Freezing one spin at a time: a lower bound for a six-site cluster with nine bonds in the attractive Hubbard model

The six sites have one orbital each, and the nine bonds are 1–2–3–4, 5–6, 1–3, 1–4, 1–5, 1–6 and 2–4. The Hamiltonian is H = −t Σ hᵢⱼ + U Σ nᵢ↑nᵢ↓, where hᵢⱼ = Σσ (c†ᵢσ cⱼσ + h.c.) hops along a bond. Here t = −1 and U = −4, so energies are in units of |t|.

We bound E₀, the lowest energy of this finite lattice model with four electrons, from below using only 6×6 matrices.

Bounds are rounded outwards (lower ones down, upper ones up, after a tiny safety margin that can shift even round values), unless marked “about”. Gaps and percentages come from the printed numbers.

The one-electron levels are −1.602, −1 (three times), 1.340 and 3.262, so four free electrons leave an open shell, with two in the three orbitals at −1. Minimizing the one-body part and the interaction separately gives about −13.20. From above, the best determinant found gives −10.4516 and a numerical eigenvector of spin 0 over 225 determinants gives E₀ ≤ −11.0288, a correlation energy of 0.5772.

Every multiplet has a state with two electrons of each spin. Write H = H↑ + H↓, where H↑ has the up spins' one-body terms and half of the interaction. The down electrons don't move in H↑ (a Falicov–Kimball model), so its minimum is found by freezing them on two sites, lowering those by 2, and filling the lowest two levels. H↓ has the same minimum. There are 15 patterns, in 5 symmetry classes, and all were bounded in interval arithmetic in <0.01 s. A bond is cut if just one of its ends holds a frozen electron.

frozen on | equivalent patterns | bonds cut | moving electrons there | energy ≥
{1, 2} | 3 | 6 | 1.66 | −5.6650
{1, 5} | 2 | 5 | 1.63 | −5.5072
{2, 3} | 3 | 4 | 1.64 | −5.3489
{5, 6} | 1 | 2 | 1.51 | −5.2731
{2, 5} | 6 | 5 | 1.69 | −5.2696

With {1, 2} frozen, the filled levels are −3.282 and −2.382, and the next is −1.000. No pattern cuts more than its six bonds. Before rounding, the filled levels add up to the table's first energy, so E₀ ≥ 2×(−5.6650) = −11.3300. That closes 86% of the distance from −13.20 to the upper bound and leaves 52% of the correlation energy.

Nothing yet makes the frozen and the moving electrons share one density, as the two spins do at Sᶻ = 0 in any multiplet. Adding Σ wᵢ(nᵢ↑ − nᵢ↓) to H↑ and subtracting it from H↓ leaves H unchanged, and keeps the halves mirror images. A moving electron now pays wᵢ and a frozen one −wᵢ. The table gives mean densities per spin and site for the pattern above, each rounded on its own, and tuned values of w, with w₁ = 0.

equivalent sites | frozen | moving | trial state | w
1 | 1 | 0.80 | 0.71 | 0
2, 3, 4 | 1/3 | 0.37 | 0.38 | 0.62
5, 6 | 0 | 0.05 | 0.07 | 0.6

lowest patterns now | bonds cut | filled levels' sum ≥ | Σw over the pattern | energy ≥
{1, 2} | 6 | −4.9322 | 0.62 | −5.5522
{5, 6} | 2 | −4.3484 | 1.2 | −5.5484
{2, 3} | 4 | −4.3076 | 1.24 | −5.5476
{1, 5} | 5 | −4.7918 | 0.6 | −5.3918
{2, 5} | 5 | −4.1686 | 1.22 | −5.3886

So E₀ ≥ 2×(−5.5522) = −11.1044, and the gap shrinks by 75%, to 13% of the correlation energy. For other U and electron numbers N the same steps give:

U | N | a lowest pattern at w = 0 | bonds cut | E₀ ≥ | with tuned w | E₀ ≤ (determinant)
0.5 | 4 | {2, 3} | 4 | −5.161 | −4.979 | −4.933
2 | 4 | {2, 3} | 4 | −5.089 | −4.681 | −4.601
4 | 4 | {2, 3} | 4 | −5.046 | −4.665 | −4.601
8 | 4 | {2, 3} | 4 | −5.012 | −4.645 | −4.601
16 | 4 | {2, 3} | 4 | −4.990 | −4.641 | −4.601
−4 | 2 | {1} | 5 | −6.162 | −5.778 | −5.644
−4 | 6 | {1, 2, 3} | 5 | −16.295 | −16.200 | −15.588
−4 | 8 | {1, 2, 3, 5} | 5 | −21.157 | −21.082 | −20.136
−4 | 10 | {2, 3, 4, 5, 6} | 5 | −24.173 | −23.826 | −23.425